A quantum dot of 19 unit cubes in three layers

Layer 1:
· · · · ·
· · · A ·
· · B C D
· · E F ·

Layer 2:
· · · G H
· · I J ·
K L M N O
P Q · · ·

Layer 3:
· · · · ·
· · R S ·
· · · · ·
· · · · ·

Layers are stacked along z, with x to the right and y up the page. Bound the lowest eigenvalue λ of the continuum −∇² in the union of A to S, with ψ = 0 on its surface. Then bound the probabilities of some well-occupied cubes.

Bounds, including those on probabilities, are rounded outwards (lower ones down, upper ones up). Gaps and the probabilities' ranges come from the printed bounds.

Enlarging the dot lowers λ, so the enclosing 5×4×3 box gives λ ≥ π²(1/25 + 1/16 + 1/9) ≥ 2.108. The ball of the same volume 19, with a radius just under 1.6554, lies lower too (Faber–Krahn), so λ ≥ π²/1.6554² ≥ 3.601. Along a wall-to-wall chord of length ℓ, the kinetic energy is at least π²/ℓ² per unit probability. Summed over the axis-parallel chords through a point, 1/ℓ² is 1/25 + 1/9 + 1/4 = 361/900 in N; 1/9 + 1/9 + 1/4 = 17/36 in C and J; 1/25 + 1/4 + 1/4 = 27/50 in M; 1/9 + 1/4 + 1/4 = 11/18 in B; 1/4 + 1/4 + 1/4 = 3/4 in I; 1/9 + 1/9 + 1 = 11/9 in A; and no less in D, E, F, G, H, K, L, O, P, Q, R and S. So λ ≥ 361π²/900 ≥ 3.958.

A plane section, which costs at least its own lowest level (certified separately), can replace two of the chords. Each cube then pays for its section and for the chord normal to it.

normal | sections and their lower bounds | a cheapest cube | λ ≥
x | ACFGJNS 4.16; BEIMR 8.12; DO, KP, LQ 12.33; H 19.73 | N: 4.16 + π²/25 | 4.55
y | BCDKLMNO 3.49; AIJRS 4.69; EF, GH, PQ 12.33 | C: 3.49 + π²/9 | 4.58
z | GHIJKLMNOPQ 4.20; ABCDEF 4.31; RS 12.33 | J: 4.20 + π²/9 | 5.29

The inscribed 3×1×2 box BCDMNO gives λ ≤ 49π²/36 ≤ 13.44. A better trial state mixes the normalized ground states of four boxes, each extended by zero: u₁ on BCDMNO (3×1×2, level 13.44), u₂ on ACJN (1×2×2, level 14.81), u₃ on BCEF (2×2×1, level 14.81) and u₄ on IJMN (2×2×1, level 14.81). Where they overlap, (∫uᵢuⱼ, ∫∇uᵢ·∇uⱼ) is (0.429, 2.60) for u₁u₂; (0.291, 1.77) for u₁u₃ and u₁u₄; (0.114, 0.283) for u₂u₃; (0.360, 2.67) for u₂u₄. These are rounded to the safe side, and ψ = 10u₁ + 7u₂ + 5u₃ + 5u₄ has ∫ψ² ≥ 350.44 and ∫|∇ψ|² ≤ 3734.9, so λ ≤ 10.66.

Hersch's method gives each shared face its own number p, and adds p∫ψ² over that face to the energy on one side and −p∫ψ² on the other, which changes nothing in total. Each cube then separates into intervals with these Robin coefficients at their ends (∞ at walls), and λ is at least the lowest cube's level. The table gives each interval's two coefficients and its ground state, with rounded constants and coordinates measured within the cube, and adds up the exact levels, each rounded down.

cube | x ends: ground state | y | z | level ≥
A | (∞, ∞): sin(πx) | (−1.4, ∞): sinh(1.14(1−y)) | (∞, −1.3): sinh(0.978z) | 9.86 − 1.31 − 0.96 = 7.59
B | (∞, −0.7): sin(0.921x) | (2.2, ∞): sin(2.33(1−y)) | (∞, −0.6): sin(1.05z) | 0.84 + 5.41 + 1.10 = 7.35
C | (0.7, 2.3): sin(1.46(1−x) + 0.56) | (2.3, 1.4): cos(1.65y − 0.95) | (∞, 0): sin(πz/2) | 2.11 + 2.72 + 2.46 = 7.29
D | (−2.3, ∞): sinh(2.25(1−x)) | (∞, ∞): sin(πy) | (∞, 0.1): sin(1.63z) | −5.06 + 9.86 + 2.66 = 7.46
E | (∞, −0.2): sin(1.43x) | (∞, −2.2): sinh(2.14y) | (∞, ∞): sin(πz) | 2.05 − 4.58 + 9.86 = 7.33
F | (0.2, ∞): sin(1.69(1−x)) | (∞, −2.3): sinh(2.25y) | (∞, ∞): sin(πz) | 2.85 − 5.06 + 9.86 = 7.65
G | (∞, 3.5): sin(2.52x) | (−2.9, ∞): sinh(2.88(1−y)) | (∞, ∞): sin(πz) | 6.34 − 8.31 + 9.86 = 7.89
H | (−3.5, ∞): sinh(3.49(1−x)) | (∞, ∞): sin(πy) | (∞, ∞): sin(πz) | −12.21 + 9.86 + 9.86 = 7.51
I | (∞, −0.9): sin(0.542x) | (−0.4, ∞): sin(1.26(1−y)) | (∞, 2.2): sin(2.33z) | 0.29 + 1.59 + 5.41 = 7.29
J | (0.9, ∞): sin(1.99(1−x)) | (−0.4, 2.9): sin(0.845(1−y) + 0.28) | (1.3, 2.3): cos(1.63z − 0.67) | 3.97 + 0.71 + 2.65 = 7.33
K | (∞, −1.7): sinh(1.55x) | (−1, ∞): (1−y) | (∞, ∞): sin(πz) | −2.42 + 9.86 = 7.44
L | (1.7, −2.9): cosh(2.90x + 0.67) | (2.8, ∞): sin(2.43(1−y)) | (∞, ∞): sin(πz) | −8.44 + 5.89 + 9.86 = 7.31
M | (2.9, −0.4): sin(0.845x + 0.28) | (∞, 0.4): sin(1.79y) | (0.6, ∞): sin(1.88(1−z)) | 0.71 + 3.20 + 3.53 = 7.44
N | (0.4, 2.2): sin(1.32(1−x) + 0.54) | (∞, 0.4): sin(1.79y) | (0, ∞): cos(πz/2) | 1.75 + 3.20 + 2.46 = 7.41
O | (−2.2, ∞): sinh(2.14(1−x)) | (∞, ∞): sin(πy) | (−0.1, ∞): sin(1.50(1−z)) | −4.58 + 9.86 + 2.26 = 7.54
P | (∞, −2.6): sinh(2.57x) | (∞, 1): sin(2.03y) | (∞, ∞): sin(πz) | −6.61 + 4.11 + 9.86 = 7.36
Q | (2.6, ∞): sin(2.40(1−x)) | (∞, −2.8): sinh(2.78y) | (∞, ∞): sin(πz) | 5.74 − 7.72 + 9.86 = 7.88
R | (∞, −0.1): sin(1.50x) | (∞, ∞): sin(πy) | (−2.2, ∞): sinh(2.14(1−z)) | 2.26 + 9.86 − 4.58 = 7.54
S | (0.1, ∞): sin(1.63(1−x)) | (∞, ∞): sin(πy) | (−2.3, ∞): sinh(2.25(1−z)) | 2.66 + 9.86 − 5.06 = 7.46

Hence λ ≥ 7.29, set by C and I, which beats the planes' 5.29. Subdividing tightens this. Each row below uses the optimal p on its grid for the lower bound, and Rayleigh–Ritz with piecewise triquadratic functions for the upper one. Graded parts grow as 1:3:5 from both ends.

parts per side | numbers p | functions | lower | upper | gap/upper | time
1 | 25 | 51 | 7.39 | 9.11 | 19% | 8 ms
2 equal | 328 | 759 | 7.90 | 8.89 | 11% | 40 ms
4 equal | 3136 | 7791 | 8.31 | 8.80 | 5.6% | 0.6 s
4 graded | 3136 | 7791 | 8.42 | 8.76 | 3.9% | 0.9 s
6 graded | 11160 | 28391 | 8.57 | 8.74 | 1.9% | 11 s

Add a potential ±v where the ground state has probability P. As a trial state it gives λ(±v) ≤ λ ± vP, so with λ ≤ 8.74, Hersch's lower bounds on λ(+v) and λ(−v) confine P.

place | v | λ(+v) ≥ | λ(−v) ≥ | proved range of P | best trial state
N | 5 | 9.35 | 6.85 | 12.2% to 37.8% | 24.9%
C | 5 | 9.15 | 6.72 | 8.2% to 40.4% | 22.7%
J | 5 | 8.97 | 6.97 | 4.6% to 35.4% | 16.7%